Casimir bounds for Cu₁₂ as a trivalent cage of 4 quadrilaterals and 4 pentagons

All 12 sites are Cu²⁺ (s = 1/2). H = Σ J Sᵢ·Sⱼ over 18 bonds (model values, cm⁻¹):
J = 60 on 1–2, 3–12, 4–5, 6–7, 8–9, 10–11
J = 10 on 1–4, 1–7, 2–3, 2–8, 3–4, 5–6, 5–11, 6–10, 7–8, 9–10, 9–12, 11–12
Bound E₀, the lowest of its 4096 energies, by splitting H into solvable pieces.

Bounds are rounded outwards (lower ones down, upper ones up). Gaps, the slack and its shares come from the printed numbers.

If H is a sum of pieces, E₀ is at least the sum of their lowest eigenvalues. S(A) sums the spins on the sites A, so S(A)² = Σ s(s+1) + 2Σ Sᵢ·Sⱼ. Two such spins of sizes a and b, coupled to c (written a ⊗ b → c), have S(A)·S(B) = [c(c+1) − a(a+1) − b(b+1)]/2. Images are under the 8 symmetries generated by (3 8)(4 7)(5 6)(9 12)(10 11), (1 2)(3 7)(4 8)(5 9)(6 12)(10 11) and (1 10 2 11)(3 5 7 9)(4 6 8 12).

Minimizing each bond, E₀ ≥ −6×60×(1/2)×(1/2 + 1) − 12×10×(1/2)×(1/2 + 1) = −360. That would need S₁·S(2,4,7) = −3×0.75 = −2.25, below its minimum −1.25.

A star is a site with some of its neighbours. A linear program shares the couplings among stars:
  10 S₃·S(2,12) ≥ −10×(1/2)×(1 + 1) = −10 [8 images]
  5 S₃·S(4,12) ≥ −5×(1/2)×(1 + 1) = −5 [8 images]
  60 S₁·S₂ ≥ −60×(1/2)×(1/2 + 1) = −45; likewise S₁₀·S₁₁
  30 S₃·S₁₂ ≥ −30×(1/2)×(1/2 + 1) = −22.5; likewise S₄·S₅, S₆·S₇ and S₈·S₉
Pairs in several pieces get their full J: 2×5 = 10 on 3–4; 30 + 2×10 + 2×5 = 60 on 3–12 (and pairs equivalent by symmetry). So E₀ ≥ −8×10 − 8×5 − 2×45 − 4×22.5 = −300. Bicliques such as S(1,3)·S(2,4) gain nothing.

S(A)², S(B)² and S(A)·S(B) commute, so mixed pieces are solvable too, bonded or not:
  2.4 S₃·S(4,8,9,10,12) + 0.4 S(4,8,9,10,12)² is least at 1/2 ⊗ 3/2 → 1: 2.4×(−1.25) + 0.4×3.75 = −1.5 [8 images]
  −0.4 S(3,12)·S(4,5,6,7) + 1.1 S(4,5,6,7)² is least at 1 ⊗ 0 → 1: −0.4×0 + 1.1×0 = 0 [8 images]
  2.4 S(1,4)·S(2,5,7) + 3 S(1,4)² is least at 1 ⊗ 3/2 → 1/2: 2.4×(−2.5) + 3×2 = 0 [8 images]
  −2.8 S₃·S(1,2,8,9) + 0.8 S(1,2,8,9)² is least at 1/2 ⊗ 0 → 1/2: −2.8×0 + 0.8×0 = 0 [8 images]
  −4.8 S(3,12)·S(1,2,8) + 3 S(3,12)² + 0.4 S(1,2,8)² is least at 1 ⊗ 3/2 → 5/2: −4.8×1.5 + 3×2 + 0.4×3.75 = 0.3 [8 images]
  6 S₁·S(2,4,7) + S(2,4,7)² is least at 1/2 ⊗ 3/2 → 1: 6×(−1.25) + 3.75 = −3.75 [4 images]
  28.8 S₁·S₂ ≥ −28.8×(1/2)×(1/2 + 1) = −21.6; likewise S₁₀·S₁₁
  24.8 S₃·S₁₂ ≥ −24.8×(1/2)×(1/2 + 1) = −18.6; likewise S₄·S₅, S₆·S₇ and S₈·S₉
Pairs in several pieces get their full J: 28.8 + 2×6 + 4×2.4 + 4×1.6 + 4×0.8 = 60 on 1–2; 2.4 + 2 + 1.6 + 2×0.8 − 2.8 − 4.8 = 0 on 1–3; 2×6 + 2.4 + 1.6 + 2×0.8 − 2.8 − 4.8 = 10 on 1–4; 2.4 + 1.6 + 0.8 − 4.8 = 0 on 1–5, 1–9; 2×2.4 + 2×2.2 + 2×0.8 − 2×0.4 = 10 on 3–4; 2.4 + 2×2.2 + 2×0.8 − 2×0.4 − 2.8 − 4.8 = 0 on 3–5; 2×0.8 − 4×0.4 = 0 on 3–6, 3–7; 4×2.4 + 2×2.2 + 2 − 2×0.4 − 2×2.8 − 2×4.8 = 0 on 3–8; 24.8 + 2×6 + 4×2.4 + 4×2.2 + 2×1.6 + 2×0.8 = 60 on 3–12 (and pairs equivalent by symmetry). Subtract the squares' s(s+1) terms, 194.4×0.75 = 145.8. So E₀ ≥ −8×1.5 + 8×0.3 − 4×3.75 − 2×21.6 − 4×18.6 − 145.8 = −288.

Any state's mean energy bounds E₀ from above. A collinear state with 2, 3, 5, 7, 9, 10 down frustrates 1–4, 2–3, 9–10, 11–12 and gives −6×15 − 8×2.5 + 4×2.5 = −100. In a coupled state Sᵢ acts as gᵢS(A) (projection theorem), with g = 1 at first. Joining A to B adds the energy K times the product S(A)·S(B), where K = Σ J gᵢgⱼ over the bonds between them:
  S₈ with S₉, 1/2 ⊗ 1/2 → 0: product (0 − 0.75 − 0.75)/2 = −0.75, K = 60, energy −45.
  S₁ with S₂, 1/2 ⊗ 1/2 → 0: product (0 − 0.75 − 0.75)/2 = −0.75, K = 60, energy −45.
  S₁₀ with S₁₁, 1/2 ⊗ 1/2 → 0: product (0 − 0.75 − 0.75)/2 = −0.75, K = 60, energy −45.
  S₃ with S₁₂, 1/2 ⊗ 1/2 → 0: product (0 − 0.75 − 0.75)/2 = −0.75, K = 60, energy −45.
  S₆ with S₇, 1/2 ⊗ 1/2 → 0: product (0 − 0.75 − 0.75)/2 = −0.75, K = 60, energy −45.
  S₄ with S₅, 1/2 ⊗ 1/2 → 0: product (0 − 0.75 − 0.75)/2 = −0.75, K = 60, energy −45.
So E₀ ≤ −6×45 = −270, with S = 0.

method | certified E₀ | relative gap to −271.941
18 bonds | ≥ −360.00 | 32%
+ 48 stars | ≥ −300.00 | 10%
+ 4 bicliques | ≥ −300.00 | 10%
50 pieces as above | ≥ −288.00 | 5.9%
SDP, ⟨O†O⟩ ≥ 0 for O linear in the spins (12 moments, <0.1 s) | ≥ −320.01 | 18%
SDP, O quadratic (224 moments, 0.3 s) | ≥ −271.950 | 0.0033%
collinear | ≤ −100.00 | 63%
coupled | ≤ −270.00 | 0.71%
diagonalization (blocks ≤ 297, <0.1 s) | −271.942 to −271.941 | 0

Uncertified ⟨Sᵢ·Sⱼ⟩, averaged over images, in the ground state (coupled state in brackets): −0.744 (−0.750) on 1–2, −0.033 (0.000) on 1–4, −0.033 (0.000) on 3–4, −0.744 (−0.750) on 3–12. The last split's slack, −271.941 + 288 = 16.059, divides among its pieces by how far their means in that state (from unrounded correlations) exceed their minima:
piece | mean | minimum | share with images
2.4 S(1,4)·S(2,5,7) + 3 S(1,4)² | 0.72 | 0 | 36%
6 S₁·S(2,4,7) + S(2,4,7)² | −2.55 | −3.75 | 30%
2.4 S₃·S(4,8,9,10,12) + 0.4 S(4,8,9,10,12)² | −1.02 | −1.5 | 24%
24.8 S₃·S₁₂ | −18.46 | −18.6 | 3%
−4.8 S(3,12)·S(1,2,8) + 3 S(3,12)² + 0.4 S(1,2,8)² | 0.356 | 0.3 | 3%
28.8 S₁·S₂ | −21.44 | −21.6 | 2%
−2.8 S₃·S(1,2,8,9) + 0.8 S(1,2,8,9)² | 0.021 | 0 | 1%
−0.4 S(3,12)·S(4,5,6,7) + 1.1 S(4,5,6,7)² | 0.019 | 0 | 1%

Diagonalization finds S = 0 for the ground state. It puts other total spins, led by 1, above −217.78, so at least 54.161 cm⁻¹ higher.